Conditions for an energy difference from 2-RDM bounds: 8 electrons in 8 orbitals of NiCl⁻

NiCl⁻. It lies along z. We keep 8 electrons in 8 localized ROHF/def2-SVP orbitals of the triplet, and freeze the other 38. Filled in the mean field: 1 = dxy(Ni), 2 = dyz(Ni), 3 = s(Ni). Half filled: 4 = dx²−y²(Ni), 5 = dz²(Ni). Empty: 6 = outer s(Ni), 7 = outer dyz(Ni), 8 = outer dxy(Ni). Outer orbitals lie beyond the valence shells.

H = Σ h_pq E_pq + ½ Σ (pq|rs)(E_pq E_rs − δ_qr E_ps), where E_pq = a_p†a_q + b_p†b_q, and a and b annihilate up and down electrons. Our bounds are for this finite model, defined by these rounded integrals, with h_pq = h_qp, (pq|rs) = (qp|rs) = (rs|pq) and all others zero. Repulsion integrals under 6 were replaced by their mean field. All energies are in millihartree.
h11 = −5906, h22 = −5899, h33 = −2412, h44 = −5946, h55 = −5742, h66 = −1884, h77 = −2753, h88 = −2778, h18 = 1182, h27 = 1171, h35 = 353, h36 = 830, h45 = −51, h56 = 89
(11|11) = 1024, (11|22) = 944, (11|33) = 345, (11|44) = 989, (11|55) = 920, (11|66) = 305, (11|77) = 626, (11|88) = 678, (22|22) = 1022, (22|33) = 345, (22|44) = 952, (22|55) = 954, (22|66) = 306, (22|77) = 663, (22|88) = 639, (33|33) = 268, (33|44) = 345, (33|55) = 343, (33|66) = 226, (33|77) = 322, (33|88) = 324, (44|44) = 1043, (44|55) = 928, (44|66) = 305, (44|77) = 630, (44|88) = 662, (55|55) = 997, (55|66) = 304, (55|77) = 630, (55|88) = 624, (66|66) = 201, (66|77) = 278, (66|88) = 277, (77|77) = 531, (77|88) = 497, (88|88) = 549
(12|12) = 39, (14|14) = 22, (15|15) = 44, (17|17) = 12, (18|18) = 140, (24|24) = 40, (25|25) = 27, (26|26) = 6, (27|27) = 136, (28|28) = 13, (35|35) = 12, (36|36) = 39, (37|37) = 22, (38|38) = 20, (45|45) = 45, (47|47) = 12, (48|48) = 8, (56|56) = 7, (57|57) = 10, (58|58) = 13, (67|67) = 18, (68|68) = 14, (78|78) = 21
(11|18) = −254, (11|27) = −226, (11|35) = −56, (11|36) = −128, (11|56) = −14, (22|18) = −228, (22|27) = −251, (22|35) = −58, (22|36) = −129, (22|45) = 20, (22|56) = −15, (33|18) = −12, (33|27) = −13, (33|35) = −6, (33|36) = −60, (33|56) = −8, (44|18) = −243, (44|27) = −230, (44|35) = −56, (44|36) = −129, (44|56) = −14, (55|18) = −223, (55|27) = −231, (55|35) = −61, (55|36) = −127, (55|56) = −17, (66|18) = −16, (66|27) = −15, (66|35) = −6, (66|36) = −44, (66|56) = −7, (77|18) = −96, (77|27) = −93, (77|35) = −28, (77|36) = −106, (77|45) = 10, (77|56) = −15, (88|18) = −97, (88|27) = −98, (88|35) = −36, (88|36) = −106, (88|56) = −6
(12|17) = −13, (12|28) = −13, (12|78) = 19, (13|38) = 9, (13|68) = −7, (14|48) = −8, (15|38) = −10, (15|58) = −15, (15|68) = 12, (16|38) = −7, (16|68) = 6, (17|28) = 12, (18|27) = 113, (18|35) = 13, (18|36) = 13, (18|56) = 8, (23|37) = 7, (23|67) = −6, (24|25) = −10, (24|37) = −10, (24|47) = −13, (24|67) = 10, (25|37) = 7, (25|57) = −9, (25|67) = −6, (26|37) = −8, (26|67) = 7, (27|35) = 22, (27|36) = 13, (27|45) = −6, (36|56) = 6, (37|67) = −19, (38|68) = −16

Let Δ be the energy of the lowest doublet with 9 electrons less that of the lowest triplet with 8, which is the energy of attaching an electron within these orbitals. The difference of two lower bounds only estimates Δ. A rigorous window takes each lower bound against the other state's upper bound, so its width is the sum of the two gaps. Which conditions narrow it? The variational 2-RDM (two-electron reduced density matrix) lower bound, or bootstrap, is a semidefinite program. Its unknowns are the one- and two-body moments (expectation values), and it minimizes ⟨H⟩ under conditions that the true state meets. The moments that it finds, the minimizer, need not be those of any state. They can be taken real, and averaged over spin rotations and the changes of orbitals' signs that leave H unchanged. For an open shell, averaging over rotations makes the program smaller but the bound weaker. We start with the sum rules ⟨N⟩ = 8, ⟨E_pq N⟩ = 8⟨E_pq⟩ and ⟨S²⟩ = 2 for the triplet, or ⟨N⟩ = 9, ⟨E_pq N⟩ = 9⟨E_pq⟩ and ⟨S²⟩ = ¾ for the doublet, and with ⟨O†O⟩ ≥ 0 for every O that removes two electrons (the P condition), adds two (Q) or moves one (G). At each step we try further conditions, going on to larger ones, up to a limit, if none gains much. We shortlist them by their results, and from that list keep for both states the cheapest that narrows the window at least two thirds as much as the best. Where a cost differs between the states we give the larger.

For orbital 1, say, α1 = a1†a1, β1 = b1†b1, α1′ = 1 − α1, n1 = E11, m1 = 2 − n1, q1 = n1 − 1, S1 is its spin, and z1, s1 and d1 project on zero, single and double occupation. Numbers are computed in floating point unless they are called proved. Proved bounds are rounded outwards. Unproved energies and gains can be off by 1 in their last digit, as we round them so that they add up. Working uses the printed numbers, an expectation value given without working uses the unrounded moments, and a 0 may be a small number rounded.

The upper bounds come from trial states. Their main configurations are given as the number of electrons in each orbital, with their weights rounded down.
With 8 electrons, the lowest triplet eigenvector is at −21636.702, with 22211000 98.2%, 22011200 0.55%, 11211011 0.34%, 22112000 0.24%, 02211002 0.15%, 20211020 0.15%.
With 9 electrons, the lowest doublet eigenvector is at −21306.676, with 22221000 51.4%, 22121100 13.9%, 22212000 13.9%, 22211100 10.2%, 22112100 3.2%, 12221001 1.7%.
They put Δ at 330.026.

Step 1. P, Q and G leave gaps of 8.522 and 10.867. So the difference of the two lower bounds has an error of −2.345, and the window on Δ has width 19.389.

We look at the triplet. We show a few of the moments, rounded, in units of 10⁻⁴. We mostly pick ones that differ a lot from the trial state's, or that a test below depends on.
moment | meaning | trial state | minimizer
d8 | outer dxy(Ni) doubly occupied | 17 | 45
m1 | holes in dxy(Ni) | 80 | 252
q4 | excess electrons in dx²−y²(Ni) | 2 | 257
s4 | dx²−y²(Ni) singly occupied | 9998 | 9739
S1·S8 | spin correlation of dxy(Ni) and outer dxy(Ni) | −30 | −29
E73² | a pair from s(Ni) to outer dyz(Ni) | −141 | −899
E81E72 | electrons from dxy(Ni) to outer dxy(Ni) and from dyz(Ni) to outer dyz(Ni) | −1170 | −1345
Against the trial state, the minimizer changes the terms of H that move no electrons by +7.81. Among the others, it saves most on moving two electrons from dxy(Ni) and dyz(Ni) to outer dyz(Ni) and outer dxy(Ni) (−3.98), then a pair from s(Ni) to outer dyz(Ni) (−1.67), then a pair from dxy(Ni) to outer dxy(Ni) (−1.56).

To find the numbered tests, we scan thousands of simple inequalities at the minimizer, and pick a few that it breaks, favouring short ones with a large estimated gain.

(1) X = β1′ + α8 − β8 takes integer values, so X(X − 1) ≥ 0.
⟨½X(X − 1)⟩ = ⟨β8 + β1′α8 − β1′β8 − α8β8⟩ = 54 + 35 − 54 − 45 = −10, which is impossible. The trial state gives 3.3. Mixing in 10/13.3 ≈ 75% of the trial state would repair it, so alone it can close at most that much of the gap.

We look at the doublet.
moment | meaning | trial state | minimizer
d7 | outer dyz(Ni) doubly occupied | 18 | 68
d8 | outer dxy(Ni) doubly occupied | 17 | 65
m4 | holes in dx²−y²(Ni) | 2912 | 5369
S4·S6 | spin correlation of dx²−y²(Ni) and outer s(Ni) | −500 | −2267
E81E72 | electrons from dxy(Ni) to outer dxy(Ni) and from dyz(Ni) to outer dyz(Ni) | −1036 | −1295
Against the trial state, the minimizer changes the terms of H that move no electrons by −81.45. Among the others, it saves most on moving two electrons from dxy(Ni) and dyz(Ni) to outer dyz(Ni) and outer dxy(Ni) (−5.95), then a pair from s(Ni) to outer s(Ni) (−2.81), then two electrons from dxy(Ni) and outer dyz(Ni) to dyz(Ni) and outer dxy(Ni) (−2.80).

(2) The spin of dyz(Ni) can couple to outer dyz(Ni) only while that holds one electron, and S2·S7 is −¾ in a singlet and ¼ in a triplet. So S2·S7 ≥ −¾ s7.
⟨¾ s7 + S2·S7⟩ = ¾(161) + (−159) ≈ −38, which is impossible. The trial state gives 5.1.

(3) W = 2 S1·S8 + S5·S8 vanishes unless outer dxy(Ni) has an unpaired electron. If only orbital 1 has one too, W ≥ −3/2, and if only 5 has, W ≥ −¾. If both have, W is ¾ in the quartet and −¾ ± ½√3 in the doublets. So, rounding down, W ≥ −(13/8) s8.
⟨(13/8) s8 + 2 S1·S8 + S5·S8⟩ = (13/8)(144) + 2(−147) + (−50) = −110, which is impossible. The trial state gives 26.4.

Erdahl's T1 condition is ⟨O†O + OO†⟩ ≥ 0 for any sum O of products of three annihilators. The three-body terms cancel. T2 is like T1, but for products of a creator followed by two annihilators. Braces limit O to some orbitals. Three sets in braces give the orbitals for each of O's three factors. Doublet or quartet limits O to that spin. We can ask that a few orbitals have a positive reduced density matrix, with only the electron numbers and spins that the other orbitals can complete. Its higher moments are new unknowns, shared with any other condition on those orbitals.
A condition's cost is its number of Lagrange multipliers: one for an equation or inequality, and r(r + 1)/2 for each spin block with r rows, which makes 6304 for P, Q and G. Its gain is the rise in the bound when we add it and solve again.
To search for good orbitals for a type of condition, we estimate the gains of many choices for one state, solve with up to three of the most promising, and list the best for that state. Other candidates may just take the orbitals of a numbered test. In all we solve with 14 conditions, and list 10.
condition | cost | triplet's gain | doublet's gain | error | width
(1) alone | 1 | 0.092 | 0.168 | −2.269 | 19.129
(2) alone | 1 | 0.067 | 0.208 | −2.204 | 19.114
density matrix of {1,8} | 15 | 0.105 | 0.255 | −2.195 | 19.029
(2) for every choice of orbitals | 56 | 0.259 | 0.454 | −2.150 | 18.676
density matrix of {1,5,8} | 105 | 0.999 | 1.014 | −2.330 | 17.376
quartet T1 on {2,3,4,5,6,7} | 210 | 0.016 | 0.883 | −1.478 | 18.490
T2 on {7,8}†{1,7}{2,7,8} | 308 | 0.808 | 1.667 | −1.486 | 16.914
T2 on {2,7,8} | 423 | 0.362 | 0.791 | −1.916 | 18.236
T1 on {3,6}{3,5,7}{2,3,6,8} | 606 | 0.056 | 2.414 | +0.013 | 16.919
T1 on {1,2,3,7,8} | 875 | 0.559 | 0.662 | −2.242 | 18.168
We keep the density matrix of {1,5,8}, and the gaps become 7.523 and 9.853.

Step 2. The doublet has the larger gap.
moment | meaning | trial state | minimizer
d7 | outer dyz(Ni) doubly occupied | 18 | 66
m3 | holes in s(Ni) | 1932 | 1560
m4 | holes in dx²−y²(Ni) | 2912 | 5386
S4·S6 | spin correlation of dx²−y²(Ni) and outer s(Ni) | −500 | −2271
E81E72 | electrons from dxy(Ni) to outer dxy(Ni) and from dyz(Ni) to outer dyz(Ni) | −1036 | −1269

The negative eigenvalues of the whole T1 matrix, over spin orbitals, add up to −2698 in those units, with most weight on products of the orbitals 367 (16%), 368 (12%), 456 (9%) and 366 (8%). Those of T2 add up to −8618, led by 4†36 (8%), 4†37 (4%), 7†27 (3%) and 3†36 (3%).

(4) X = α1′ + α2′ + β7 − α7 − α8 takes integer values, so X(X − 1) ≥ 0.
⟨½X(X − 1)⟩ = ⟨α7 + α8 + α1′α2′ − α1′α7 + α1′β7 − α1′α8 − α2′α7 + α2′β7 − α2′α8 − α7β7 + α7α8 − β7α8⟩ = 150 + 134 + 9 − 16 + 18 − 133 − 150 + 43 − 15 − 66 + 34 − 44 = −36, which is impossible. The trial state gives 4.2.

(5) X = n6 + n7 − m3, the electrons in s(Ni), outer s(Ni) and outer dyz(Ni) less 2, takes integer values, so X² ≥ X.
⟨X⟩ = ⟨n6 + n7 − m3⟩ = 5179 + 300 − 1560 = 3919
⟨X²⟩ = ⟨m3 + n6 + n7 + 2 z3 + 2 d6 + 2 d7 − 2 m3n6 − 2 m3n7 + 2 n6n7⟩ = 1560 + 5179 + 300 + 2(28) + 2(119) + 2(66) − 2(1827) − 2(268) + 2(86) = 3447
⟨½X(X − 1)⟩ = ½(3447) − ½(3919) = −236, which is impossible. The trial state gives 58.

We solve with 13 conditions, and list 9.
condition | cost | triplet's gain | doublet's gain | error | width
(4) alone | 1 | 0.007 | 0.429 | −1.908 | 16.940
(5) for every choice of orbitals | 56 | 0.000 | 1.162 | −1.168 | 16.214
density matrix of {3,6,7} | 105 | 0.014 | 1.285 | −1.059 | 16.077
T2 on {7,8}†{1,2}{2,7,8} | 308 | 0.729 | 1.653 | −1.406 | 14.994
T1 on {3,8}{3,5,6}{3,6,7} | 345 | 0.037 | 2.061 | −0.306 | 15.278
T2 on {2,7,8} | 423 | 0.347 | 0.982 | −1.695 | 16.047
quartet T2 on {7,8}†{1,3,6,7,8}{2,3,6,7,8} | 465 | 0.604 | 1.684 | −1.250 | 15.088
T1 on {2,3,5,6,7} | 875 | 0.345 | 2.976 | +0.301 | 14.055
density matrix of {1,2,7,8} | 944 | 1.663 | 2.088 | −1.905 | 13.625
We keep T1 on {2,3,5,6,7}, and the gaps become 7.178 and 6.877.

Step 3. The triplet has the larger gap.
moment | meaning | trial state | minimizer
d7 | outer dyz(Ni) doubly occupied | 17 | 43
q4 | excess electrons in dx²−y²(Ni) | 2 | 174
s4 | dx²−y²(Ni) singly occupied | 9998 | 9822
S3·S4 | spin correlation of s(Ni) and dx²−y²(Ni) | 8 | 40
E81E72 | electrons from dxy(Ni) to outer dxy(Ni) and from dyz(Ni) to outer dyz(Ni) | −1170 | −1317

(6) The spin of outer dyz(Ni) can't pair fully with dyz(Ni) and outer dxy(Ni) at once. They have spin j ≤ 1, and its product with a spin ½ is at least −(j + 1)/2. So S7·(S2 + S8) ≥ −s7.
⟨s7 + S2·S7 + S7·S8⟩ = 21 + (−30) + (−8) = −17, which is impossible. The trial state gives 13.6. So alone it can close at most 17/30.6 ≈ 56% of the gap.

(7) The spin of dx²−y²(Ni) can couple to s(Ni) only while that holds one electron. So S3·S4 ≤ ¼ s3.
⟨¼ s3 − S3·S4⟩ = ¼(49) − 40 = −27.75, which is impossible. The trial state gives 2.1.

We solve with 22 conditions, and list 11. From a long list like this one we also drop some at random, but never the best of all for that state.
condition | cost | triplet's gain | doublet's gain | error | width
(6) alone | 1 | 0.094 | 0.000 | +0.207 | 13.961
(7) for every choice of orbitals | 56 | 0.219 | 0.000 | +0.082 | 13.836
density matrix of {2,7,8} | 105 | 0.497 | 0.478 | +0.282 | 13.080
T1 on {1,3,5,6,8} | 875 | 0.356 | 0.966 | +0.911 | 12.733
density matrix of {2,3,4,7} | 944 | 1.824 | 1.301 | −0.222 | 10.930
quartet T2 on {3,7,8}†{1,3,4,7,8}{2,3,4,7,8} | 1035 | 0.829 | 0.994 | +0.466 | 12.232
T2 on {3,7,8}†{7,8}{1,2,4,5} | 1476 | 1.235 | 0.956 | +0.022 | 11.864
quartet T2 on {3,6,7,8}†{1,3,5,6,7,8}{2,3,5,6,7,8} | 3570 | 1.247 | 1.319 | +0.373 | 11.489
quartet T2 on {1,2,3,6,7,8}†{1,3,5,6,7,8}{2,3,5,6,7,8} | 8001 | 1.309 | 1.438 | +0.430 | 11.308
T2 on {3,6,7,8}†{4,7,8}{1,2,3,5,7} | 8382 | 1.372 | 1.214 | +0.143 | 11.469
T1 on {1,2,3,8}{1,3,4,5,8}{2,4,6,7,8} | 8388 | 1.187 | 1.740 | +0.854 | 11.128
We keep the density matrix of {2,3,4,7}, and the gaps become 5.354 and 5.576.

Step 4. The doublet has the larger gap.
moment | meaning | trial state | minimizer
m3 | holes in s(Ni) | 1932 | 1693
m4 | holes in dx²−y²(Ni) | 2912 | 4435
m3n8 | holes in s(Ni) times electrons in outer dxy(Ni) | 59 | 203
S4·S6 | spin correlation of dx²−y²(Ni) and outer s(Ni) | −500 | −1315
E71E82 | electrons from dxy(Ni) to outer dyz(Ni) and from dyz(Ni) to outer dxy(Ni) | 340 | 200

(8) X = n6 + n8 − m3, the electrons in s(Ni), outer s(Ni) and outer dxy(Ni) less 2, takes integer values, so X² ≥ X.
⟨X⟩ = ⟨n6 + n8 − m3⟩ = 4042 + 305 − 1693 = 2654
⟨X²⟩ = ⟨m3 + n6 + n8 + 2 z3 + 2 d6 + 2 d8 − 2 m3n6 − 2 m3n8 + 2 n6n8⟩ = 1693 + 4042 + 305 + 2(22) + 2(89) + 2(33) − 2(1776) − 2(203) + 2(89) = 2548
⟨½X(X − 1)⟩ = ½(2548) − ½(2654) = −53, which is impossible. The trial state gives 56. So alone it can close at most 53/109 ≈ 49% of the gap.

(9) This tests the amplitude for moving an electron from dz²(Ni) to outer s(Ni) with the T1 operators u = a3a6b8, v = a3b3a8 and w = a3a5b8, writing (u,v) for ⟨u†v + vu†⟩.
(u,u) = ⟨α3α6β8 + α3′α6′β8′⟩ = ⟨α3′ − α3′α6 − α3′β8 + α6β8⟩ = 846 − 835 − 56 + 27 = −18, which is already impossible
(v,v) = ⟨α3β3α8 + α3′β3′α8′⟩ = ⟨α8 + α3′β3′ − α3′α8 − β3′α8⟩ = 152 + 22 − 45 − 56 = 73
(w,w) = ⟨α3α5β8 + α3′α5′β8′⟩ = ⟨α3′ − α3′α5 − α3′β8 + α5β8⟩ = 846 − 548 − 56 + 124 = 366
(u,v) = ⟨−a6†b8†b3a8⟩ = −16
(u,w) = ⟨−a6†a5α3′ + a6†a5β8⟩ = −54 + (−7) = −61
(v,w) = ⟨−a5†b8†b3a8⟩ = −13
For O = 5u + v + w, (O,O) = 25(−18) + 73 + 366 + 10(−16) + 10(−61) + 2(−13) = −807, which is impossible. The trial state gives 333.

We solve with 11 conditions, and list 8.
condition | cost | triplet's gain | doublet's gain | error | width
(8) alone | 1 | 0.000 | 0.102 | −0.120 | 10.828
density matrix of {3,6,8} | 105 | 0.002 | 0.406 | +0.182 | 10.522
T1 on {3,5,6,8} | 220 | 0.001 | 0.591 | +0.368 | 10.338
T2 on {3,4,5,8}†{8}{1,4,5,6} | 664 | 0.510 | 0.266 | −0.466 | 10.154
quartet T1 | 1596 | 0.076 | 0.539 | +0.241 | 10.315
T2 on {1,3,7,8}†{7,8}{1,2,3,5} | 2608 | 0.421 | 0.393 | −0.250 | 10.116
T1 on {1,3,4,5,6,8} | 2695 | 0.425 | 1.291 | +0.644 | 9.214
quartet T2 on {3,4,5,6,7,8}†{1,3,4,6,7,8}{2,3,4,6,7,8} | 8001 | 0.596 | 0.935 | +0.117 | 9.399
We keep T1 on {1,3,4,5,6,8}, and the gaps become 4.929 and 4.285. The window is narrower, but the two errors cancel less well than before.

Step 5. The triplet has the larger gap.
moment | meaning | trial state | minimizer
q4 | excess electrons in dx²−y²(Ni) | 2 | 135
s4 | dx²−y²(Ni) singly occupied | 9998 | 9865
m1n8 | holes in dxy(Ni) times electrons in outer dxy(Ni) | 112 | 155
E21E87 | electrons from dxy(Ni) to dyz(Ni) and from outer dyz(Ni) to outer dxy(Ni) | −68 | −91
E81E72 | electrons from dxy(Ni) to outer dxy(Ni) and from dyz(Ni) to outer dyz(Ni) | −1170 | −1277

(10) This tests the amplitude for moving two electrons from dxy(Ni) and outer dyz(Ni) to dyz(Ni) and outer dxy(Ni) with the T1 operators u = a1b1a7, v = a1b2a8 and w = b1a2a8.
(u,u) = ⟨α1β1α7 + α1′β1′α7′⟩ = ⟨α7 + α1′β1′ − α1′α7 − β1′α7⟩ = 51 + 31 − 15 − 22 = 45
(v,v) = ⟨α1β2α8 + α1′β2′α8′⟩ = ⟨α8 + α1′β2′ − α1′α8 − β2′α8⟩ = 49 + 19 − 48 − 19 = 1
(w,w) = ⟨β1α2α8 + β1′α2′α8′⟩ = ⟨α8 + β1′α2′ − β1′α8 − α2′α8⟩ = 49 + 19 − 29 − 12 = 27
(u,v) = ⟨a8†b2†b1a7⟩ = −9
(u,w) = ⟨−a2†a8†a7a1⟩ = 36
(v,w) = ⟨−a1†b2†b1a2⟩ = −2
For O = u + v − w, (O,O) = 45 + 1 + 27 + 2(−9) − 2(36) − 2(−2) = −13, which is impossible. The trial state gives 3.5.

We solve with 6 conditions, and list 5.
condition | cost | triplet's gain | doublet's gain | error | width
T1 on {1,2,7,8} | 220 | 0.117 | 0.056 | +0.583 | 9.041
quartet T1 | 1596 | 0.048 | 0.162 | +0.758 | 9.004
quartet T2 on {3,6,7,8}†{1,3,6,7,8}{2,3,6,7,8} | 1830 | 0.163 | 0.260 | +0.741 | 8.791
T2 on {1,3,5,8} | 2380 | 0.148 | 0.094 | +0.590 | 8.972
T2 on {3,5,6,7,8}†{6,7,8}{1,2,3,5} | 9090 | 0.759 | 0.451 | +0.336 | 8.004
We keep T2 on {3,5,6,7,8}†{6,7,8}{1,2,3,5}, and the gaps become 4.170 and 3.834.

Step 6. The triplet has the larger gap.
moment | meaning | trial state | minimizer
q4 | excess electrons in dx²−y²(Ni) | 2 | 152
s4 | dx²−y²(Ni) singly occupied | 9998 | 9847
m1n7 | holes in dxy(Ni) times electrons in outer dyz(Ni) | 37 | 70
E21E87 | electrons from dxy(Ni) to dyz(Ni) and from outer dyz(Ni) to outer dxy(Ni) | −68 | −90
E81E72 | electrons from dxy(Ni) to outer dxy(Ni) and from dyz(Ni) to outer dyz(Ni) | −1170 | −1275

(11) This tests the amplitude for moving two electrons from dxy(Ni) and outer dyz(Ni) to dyz(Ni) and outer dxy(Ni) with the T1 operators u = a1b2a7, v = b1a2a7 and w = a2b2a8.
(u,u) = ⟨α1β2α7 + α1′β2′α7′⟩ = ⟨α7 + α1′β2′ − α1′α7 − β2′α7⟩ = 50 + 18 − 15 − 26 = 27
(v,v) = ⟨β1α2α7 + β1′α2′α7′⟩ = ⟨α7 + β1′α2′ − β1′α7 − α2′α7⟩ = 50 + 18 − 20 − 47 = 1
(w,w) = ⟨α2β2α8 + α2′β2′α8′⟩ = ⟨α8 + α2′β2′ − α2′α8 − β2′α8⟩ = 49 + 27 − 13 − 18 = 45
(u,v) = ⟨−a1†b2†b1a2⟩ = −1
(u,w) = ⟨a2†a8†a7a1⟩ = −36
(v,w) = ⟨−a8†b2†b1a7⟩ = 9
For O = u − v + w, (O,O) = 27 + 1 + 45 − 2(−1) + 2(−36) − 2(9) = −15, which is impossible. The trial state gives 3.7.

We solve with 8 conditions, and list 5.
condition | cost | triplet's gain | doublet's gain | error | width
T1 on {2}{1,2}{7,8} | 24 | 0.058 | 0.051 | +0.329 | 7.895
quartet T1 | 1596 | 0.051 | 0.121 | +0.406 | 7.832
T2 on {3,6,7}†{6,7}{2,3,4,5,7} | 2031 | 0.024 | 0.003 | +0.315 | 7.977
T1 on {1,2,4,5,6,7,8} | 6958 | 0.211 | 0.242 | +0.367 | 7.551
quartet T2 on {2,3,4,6,7,8}†{1,3,4,6,7,8}{2,3,4,6,7,8} | 8001 | 0.086 | 0.181 | +0.431 | 7.737
We keep T1 on {1,2,4,5,6,7,8}, and the gaps become 3.959 and 3.592.

T2′ extends T2 by letting each of its two squares add its own single annihilators, on any of the same orbitals, to O.
For comparison, P, Q and G would leave 6.035 and 5.100 with all of T1 at a cost of 15792, or 0.326 and 0.814 with all of T2′ at a cost of 164856.

For the member of the multiplet with Sz = S, which S₊ annihilates, instead of the average over rotations, P, Q and G alone would cost 18200 and leave an energy gap of 4.521 for the triplet and 7.835 for the doublet.

For the conditions that we kept, the Lagrange multipliers write H as a constant plus terms with nonnegative expectation values (a sum-of-squares certificate, too long to print). Rounding them and the trial states, checking in exact arithmetic and rounding the result outwards proves −21640.661 ≤ E(triplet) ≤ −21636.701 and −21310.269 ≤ E(doublet) ≤ −21306.675.
So 326.432 ≤ Δ ≤ 333.986.